Model of an ion on its first red and second blue sidebands: which of two sectors lies lower

A doublet (σz = ±1, σ₊ = σ₋† = |↑⟩⟨↓|) couples to an untruncated oscillator a. In units of a's quantum,
H = a†a + 0.1σz + 0.6(aσ₊ + a†σ₋) + 0.4(a†²σ₊ + a²σ₋).
E₁ is the lowest energy among the states that H connects to |0,↓⟩ (no quanta), and E₂ the same for |0,↑⟩. Enclose E₂ − E₁.

Bounds are rounded outwards (lower ones down, upper ones up), and pivots are rounded down. Gaps come from the printed numbers.

First sector. aσ₊ annihilates |0,↓⟩, and a†²σ₊ and a†σ₋ alternately generate |0,↓⟩, |2,↑⟩, |3,↓⟩, |5,↑⟩, |6,↓⟩, …. In this chain d(n) = ⟨n|H|n⟩ and β(n) = ⟨n−1|H|n⟩², counting sites from 0.
|3j,↓⟩: d(2j) = 3j − 0.1, β(2j) = 0.36(3j).
|3j+2,↑⟩: d(2j+1) = (3j+2) + 0.1 = 3j + 2.1, β(2j+1) = 0.16(3j+2)(3j+1).
Thus d = −0.1, 2.1, 2.9, 5.1, 5.9, 8.1, 8.9, 11.1, … and β = 0, 0.32, 1.08, 3.2, 2.16, 8.96, 3.24, 17.6, ….

Second sector. a²σ₋ annihilates |0,↑⟩, and a†σ₋ and a†²σ₊ alternately generate |0,↑⟩, |1,↓⟩, |3,↑⟩, |4,↓⟩, |6,↑⟩, ….
|3j,↑⟩: d(2j) = 3j + 0.1, β(2j) = 0.16(3j)(3j−1).
|3j+1,↓⟩: d(2j+1) = (3j+1) − 0.1 = 3j + 0.9, β(2j+1) = 0.36(3j+1).
Thus d = 0.1, 0.9, 3.1, 3.9, 6.1, 6.9, 9.1, 9.9, … and β = 0, 0.36, 0.96, 1.44, 4.8, 2.52, 11.52, 3.6, ….

In the second sector, ψ = (50, −34, 11, −4, 1) has Σψ² = 3794 and Σdψ² = 250 + 1040.4 + 375.1 + 62.4 + 6.1 = 1734, and the links subtract 2(1700√0.36 + 374√0.96 + 44√1.44 + 4√4.8) ≥ 2896, so ⟨H⟩ ≤ (1734 − 2896)/3794 ≤ −0.306. For any weight q > 0, a link can lower the energy by at most qψ(n)² + (β/q)ψ(n−1)², by a completed square. So H ≥ diag R, with R(n) = d(n) − q(n) − β(n+1)/q(n+1) and q(0) = 0. In the first sector, q(2j) = 0.64(3j) and q(2j+1) = 0.64(3j+2) give
R(2j) = 3j − 0.1 − 0.64(3j) − 0.25(3j+1) = 0.33j − 0.35,
R(2j+1) = 3j + 2.1 − 0.64(3j+2) − 0.5625 = 1.08j + 0.2575.
Beyond site 4, R(n) ≥ R(6) = 0.64 ≥ x = −0.267, so there the pivots of H − x, eliminated inwards by p(n) = d(n) − x − β(n+1)/p(n+1), are at least q(n). From q(5) = 5.12, rounding down:
p(4): 6.167 − 8.96/5.12 → 4.417
p(3): 5.367 − 2.16/4.417 → 4.877
p(2): 3.167 − 3.2/4.877 → 2.51
p(1): 2.367 − 1.08/2.51 → 1.936
p(0): 0.167 − 0.32/1.936 → 0.001
All are positive, so E₁ ≥ −0.267 > −0.306 ≥ E₂.

Conversely, for E₁, ψ = (50, −15, 6, −2, 1) has Σψ² = 2766 and Σdψ² = −250 + 472.5 + 104.4 + 20.4 + 5.9 = 353.2, and the links subtract 2(750√0.32 + 90√1.08 + 12√3.2 + 2√2.16) ≥ 1084.4, so ⟨H⟩ ≤ (353.2 − 1084.4)/2766 ≤ −0.264. For E₂, q(2j) = 0.64(3j) and q(2j+1) = 0.64(3j+1) give
R(2j) = 3j + 0.1 − 0.64(3j) − 0.5625 = 1.08j − 0.4625,
R(2j+1) = 3j + 0.9 − 0.64(3j+1) − 0.25(3j+2) = 0.33j − 0.24.
Beyond site 4, R(n) ≥ R(5) = 0.42 ≥ x = −0.308, and from q(5) = 4.48:
p(4): 6.408 − 2.52/4.48 → 5.845
p(3): 4.208 − 4.8/5.845 → 3.386
p(2): 3.408 − 1.44/3.386 → 2.982
p(1): 1.208 − 0.96/2.982 → 0.886
p(0): 0.408 − 0.36/0.886 → 0.001
Hence 0.039 ≤ E₁ − E₂ ≤ −0.264 + 0.308 = 0.044.

With more digits, and the two gaps' sum relative to the splitting of about 0.0415:
last site kept | E₁ | E₂ | both gaps/splitting | decided | time
1 | [−0.277, −0.236] | [−0.37, −0.22] | 4.6 | no | 6 ms
2 | [−0.271, −0.258] | [−0.312, −0.294] | 0.75 | yes | 7 ms
3 | [−0.26552, −0.26460] | [−0.3090, −0.3042] | 0.14 | yes | 8 ms
4 | [−0.26538, −0.26513] | [−0.30685, −0.30655] | 0.013 | yes | 8 ms
6 | [−0.2652739, −0.2652710] | [−0.3067682, −0.3067651] | 1.4e-4 | yes | 8 ms
So −0.0414972 ≤ E₂ − E₁ ≤ −0.0414912 from the last row, against 0.2 without the coupling. Comparing only the upper bounds gives the wrong order when the chains are cut after site 1. The last row's upper states have ⟨a†a⟩ ≈ 0.204 and ⟨σz⟩ ≈ −0.842, against ⟨a†a⟩ ≈ 0.421 and ⟨σz⟩ ≈ 0.386 (uncertified).

With the couplings scaled by λ:
λ | E₂ − E₁
0.25 | [0.181, 0.182]
0.5 | [0.128, 0.129]
0.75 | [0.0508, 0.0509]
1 | [−0.0415, −0.0414]
1.25 | [−0.133, −0.132]
1.5 | [−0.187, −0.186]
2 | [−0.00568, −0.00567]
Both levels are continuous in λ, so they cross between λ = 0.75 and 1.